A waveguide of width 4 with two bulges

x | 0 | 2 | 3 | 6 | 10 | 11 | 12 | 15 | 17 | 19 | 21 | 24 | 27
ceiling | 4 | 4 | 5 | 4 | 3 | 5 | 3 | 4 | 6 | 7 | 5 | 4 | 3
floor | 0 | 1 | 2 | 0 | −1 | −2 | −2 | −1 | 0 | 1 | 2 | 0 | −1

Two hard walls run straight between these heights, and level beyond them. Bound the eigenvalues λₙ of −∇² below the continuum.

Bounds are rounded outwards (lower ones down, upper ones up), and all levels with the potential V are rounded down. Gaps and percentages come from the printed numbers.

The continuum's edge is π²/16 = 0.6168503. A cross-section of width w costs at least V = π²/w², so the lowest level of −f″ + Vf is a lower bound. Trial states f(x) times the local transverse ground state instead see W = V + (π²(a² + ab + b²)/3 + (a − b)²/4)/w², where a and b are the floor's and ceiling's slopes. So every level of −f″ + Wf is an upper bound (Born–Huang).

x | w | a, b | Ww²
0 to 2 | 4 to 3 | 1/2, 0 | 13π²/12 + 1/16 = 10.75
2 to 3 | 3 | 1, 1 | 2π² = 19.74
3 to 6 | 3 to 4 | −2/3, −1/3 | 34π²/27 + 1/36 = 12.46
6 to 10 | 4 | −1/4, −1/4 | 17π²/16 = 10.49
10 to 11 | 4 to 7 | −1, 2 | 2π² + 9/4 = 21.99
11 to 12 | 7 to 5 | 0, −2 | 7π²/3 + 1 = 24.03
12 to 15 | 5 | 1/3, 1/3 | 10π²/9 = 10.97
15 to 17 | 5 to 6 | 1/2, 1 | 19π²/12 + 1/16 = 15.69
17 to 19 | 6 | 1/2, 1/2 | 5π²/4 = 12.34
19 to 21 | 6 to 3 | 1/2, −1 | 5π²/4 + 9/16 = 12.90
21 to 24 | 3 to 4 | −2/3, −1/3 | 34π²/27 + 1/36 = 12.46
24 to 27 | 4 | −1/3, −1/3 | 10π²/9 = 10.97

At the energy edge − κ², the solution that decays on the left starts with f′/f = κ. By Sturm, a level lies lower exactly if f has a node or ends with f′/f < −κ. In unit steps, integrate with each step's least V at κ = 0.51, and with its largest W at κ = 0.23. The integration carries unrounded values.

to x | w there | least V | f′/f | largest W | f′/f
1 | 7/2 | 0.617 | 0.510 | 0.878 | 0.426
2 | 3 | 0.806 | 0.624 | 1.195 | 0.702
3 | 3 | 1.097 | 0.813 | 2.193 | 1.220
4 | 10/3 | 0.888 | 0.748 | 1.384 | 0.950
5 | 11/3 | 0.734 | 0.651 | 1.121 | 0.788
6 | 4 | 0.617 | 0.557 | 0.926 | 0.652
7 | 4 | 0.617 | 0.526 | 0.655 | 0.454
8 | 4 | 0.617 | 0.516 | 0.655 | 0.377
9 | 4 | 0.617 | 0.512 | 0.655 | 0.341
10 | 4 | 0.617 | 0.511 | 0.655 | 0.323
11 | 7 | 0.201 | 0.225 | 1.374 | 0.770
12 | 5 | 0.201 | 0.050 | 0.961 | 0.667
13 | 5 | 0.395 | 0.083 | 0.439 | 0.316
14 | 5 | 0.395 | 0.112 | 0.439 | 0.139
15 | 5 | 0.395 | 0.134 | 0.439 | 0.007
16 | 11/2 | 0.326 | 0.091 | 0.628 | 0.069
17 | 6 | 0.274 | 0.006 | 0.519 | 0.022
18 | 6 | 0.274 | −0.079 | 0.343 | −0.212
19 | 6 | 0.274 | −0.178 | 0.343 | −0.586
20 | 9/2 | 0.274 | −0.322 | 0.637 | −1.204
21 | 3 | 0.487 | −0.285 | 1.433 | −9.5
22 | 10/3 | 0.888 | 0.223 | 1.384 | node
23 | 11/3 | 0.734 | 0.466 | 1.121 | –
24 | 4 | 0.617 | 0.494 | 0.926 | –
25 | 4 | 0.617 | 0.504 | 0.685 | –
26 | 4 | 0.617 | 0.508 | 0.685 | –
27 | 4 | 0.617 | 0.509 | 0.685 | –

The first ends above −0.51 with no node, so no level is below 0.3567. The second has a node, so λ₁ ≤ 0.5640. These and finer steps give these levels, where with V only the first is a bound:

step | levels with V | with W
1 | 0.3652, 0.4791 | 0.5592
1/4 | 0.3846, 0.5134 | 0.5259
1/32 | 0.3910, 0.5258 | 0.5168

Cutting off a lead 1.5 widths down with a Robin wall of coefficient κ leaves a tail that costs at least its threshold minus κ². So λₙ is at least the smaller of that and the cut region's n-th level, which finite elements bound by Lehmann–Goerisch. The same functions, with tails that decay at the rate κ, give upper bounds. Binding is the edge minus the upper bound.

n | κ | lower | upper | binding/edge | gap/binding
1 | 0.3775 | 0.474309 | 0.474313 | 23.1% | 0.0028%
2 | 0.177 | 0.585500 | 0.585509 | 5.08% | 0.029%

Neumann cuts at x = 0 and 27 leave level 3 at or above 0.7577, so exactly two levels lie below the edge. Of the binding energies of the first two, in steps of 1/32, V gives 158% and 291%, and W gives 70% and nothing.